Moment hierarchy for a compass–Heisenberg-type model on a bond-depleted square lattice, K = (1, 1), J = 0.5

Spins 1/2 with Pauli matrices σ = (X, Y, Z) sit on an infinite square lattice with 1/5 of its bonds removed. Its 2D cell has five sites (A, B1 to B4), and B2(−1,0) is B2 shifted by (−1,0) cells. Each cell's eight bonds form two symmetry classes:
class 1, K₁ = 1: x-bonds A–B2(−1,0), A–B4(0,−1); y-bonds A–B1, A–B3(−1,−1) (making four-arm stars)
class 2, K₂ = 1: x-bonds B1–B2, B3–B4; y-bonds B1–B4, B2–B3 (making squares)
H = Σ K σᵞᵢσᵞⱼ + J Σ σᵢ·σⱼ counts each bond once, with J = 0.5. Here γ is the bond's own axis. Bound the ground-state energy per site, e.

Bounds and proved ranges are rounded outwards (lower ends down, upper ends up). Gaps and percentages come from the printed numbers.

Let k₁, k₂ be the means of ⟨σᵞσᵞ⟩ over each class and c₁, c₂ those of ⟨σ·σ⟩ over each class. Then e = 0.8 k₁ + 0.8 k₂ + 0.4 c₁ + 0.4 c₂. A symmetry that permutes the bonds' axes permutes X, Y and Z with them, by a rotation that includes time reversal if the permutation is odd. One bond is diagonal in Bell states, with levels −2.5, −0.5, 1.5, 1.5. Term by term, e ≥ −(8/5) × 2.5 = −4.0000.

Any state bounds e from above. These repeat a unit along the given cell vectors, perhaps with commuting or disjoint gates on top, so that interval arithmetic can evaluate them on the infinite lattice.
optimized unit | repeated by | e ≤
ten unentangled spins | (1,1) (1,−1) | −1.6199
ten spins with 16 commuting gates exp(−iθSᶻSᶻ), one a bond, in local axes | (1,1) (1,−1) | −1.9628
one 16-site and one 4-site cluster | (2,−2) (1,1) | −1.9360
one 15-site and one 5-site cluster joined by three 4-site and one 3-site gate | (2,0) (0,2) | −2.0092

The matrix ⟨P†Q⟩ over any list of operators is positive semidefinite in every state. A ground state averaged over symmetries keeps its energy, so entries can be equated under translations and 4 point operations, and many vanish or coincide by spin symmetries and time reversal. Optimizing over the remaining entries, or moments, is a semidefinite program, whose dual certificate is verified in interval arithmetic. Lists are centred on A and B1, with 1 included, and reach is the sum of an operator's sites' distances from the centre, in bonds. For example, with A, B2(−1,0), B1, B4(0,−1) as sites 0 to 3, the matrix's real part includes
P \ Q | X₀ | X₁ | X₂ | iZ₀Y₂ | iZ₀Y₃
X₀ | 1 | k₁ | ⟨X₀X₂⟩ | k₁ | ⟨X₀X₂⟩
X₁ | k₁ | 1 | ⟨X₁X₂⟩ | 0 | 0
X₂ | ⟨X₀X₂⟩ | ⟨X₁X₂⟩ | 1 | −⟨Z₀Z₂⟩ | 0
iZ₀Y₂ | k₁ | 0 | −⟨Z₀Z₂⟩ | 1 | ⟨X₁X₂⟩
iZ₀Y₃ | ⟨X₀X₂⟩ | 0 | 0 | ⟨X₁X₂⟩ | 1

rung | operators added (how many at each centre) | moments | e ≥ | relative gap to −2.0092 | uncertified k₁, k₂, c₁, c₂ | seconds
1 | X, Y, Z to reach 1 (15+12); H's own bond strings to reach 1 (12+9) | 21 | −2.3499 | 17% | −0.62, −0.67, −1.54, −1.75 | <0.1
2 | X, Y, Z to reach 2 (39+30); H's own bond strings to reach 3 (36+30) | 323 | −2.3499 | 17% | −0.62, −0.67, −1.54, −1.75 | 0.1
3 | other Pauli strings on bonds to reach 1 (24+18) | 323 | −2.2337 | 11% | −0.58, −0.65, −1.44, −1.69 | 0.1
4 | products of spins two steps apart to reach 2 (126+81) | 1137 | −2.1817 | 8.6% | −0.58, −0.63, −1.39, −1.64 | 0.9
5 | three-spin products to reach 2 (162+81) | 1137 | −2.1650 | 7.8% | −0.57, −0.63, −1.38, −1.64 | 1
6 | X, Y, Z to reach 3 (63+63); other Pauli strings on bonds to reach 3 (72+60); three-spin products to reach 4 (378+297) | 3795 | −2.1042 | 4.7% | −0.56, −0.62, −1.33, −1.59 | 16
Three-spin products live on connected triples.

Starting from rung 5's −2.1650, each group of operators is either dropped or extended by one shell, and the extensions' gains were used to choose rung 6:
operators | e ≥ if dropped | next reach (how many) | moments | e ≥ if extended
X, Y, Z | −2.1650 | 3 (63+63) | 1842 | −2.1353
H's own bond strings | −2.1707 | 5 (84+69) | 2262 | −2.1427
other Pauli strings on bonds | −2.1650 | 3 (72+60) | 1863 | −2.1353
products of spins two steps apart | −2.2110 | not run | – | –
three-spin products | −2.1817 | 3 (378+270) | 1863 | −2.1197
Dropping products of spins two steps apart costs most, 0.046 or 30% of that rung's gap. Of the extensions that were run, that of three-spin products gains most, 0.0453 or 29% of that rung's gap. Adding other Pauli strings on bonds gained 0.1162 at first, but none of that is lost by dropping them now.

Rung 6 raises the −4.0000 found by hand to −2.1042, with a separate certificate that isn't printed. So −2.1042 ≤ e ≤ −2.0092, which is 0.3893 to 0.4843 below the unentangled state's −1.6199. Diagonalizing 10 sites with periods (1,1) (1,−1) gives an uncertified −2.1379, which the lower bound rules out for the infinite lattice. Minimizing and maximizing a mean under rung 5 and e ≤ −2.0092 bounds it too.
symmetry-averaged mean | rung 6, uncertified | best trial state | proved range
k₁ | −0.556 | −0.533 | −0.648 to −0.387
k₂ | −0.615 | −0.598 | −0.673 to −0.474
c₁ | −1.326 | −1.246 | not run
c₂ | −1.591 | −1.515 | −1.840 to −1.105

At other values of J, rung 5 and a state with commuting gates, its repeating unit and angles chosen afresh for each row, give these bounds, beside the rung's uncertified means:
J | e ≥ | e ≤ | relative gap | k₁ | k₂ | c₁ | c₂
−0.1 | −1.0214 | −0.9407 | 8.6% | −0.61 | −0.64 | 0.12 | 0.23
0.1 | −1.2205 | −1.1259 | 8.4% | −0.61 | −0.64 | −1.32 | −1.46
0.3 | −1.6850 | −1.5386 | 9.5% | −0.58 | −0.63 | −1.37 | −1.60
0.7 | −2.6513 | −2.3907 | 11% | −0.55 | −0.63 | −1.39 | −1.67
0.9 | −3.1411 | −2.8205 | 11% | −0.54 | −0.62 | −1.39 | −1.68
1.3 | −4.1269 | −3.6830 | 12% | −0.53 | −0.61 | −1.39 | −1.70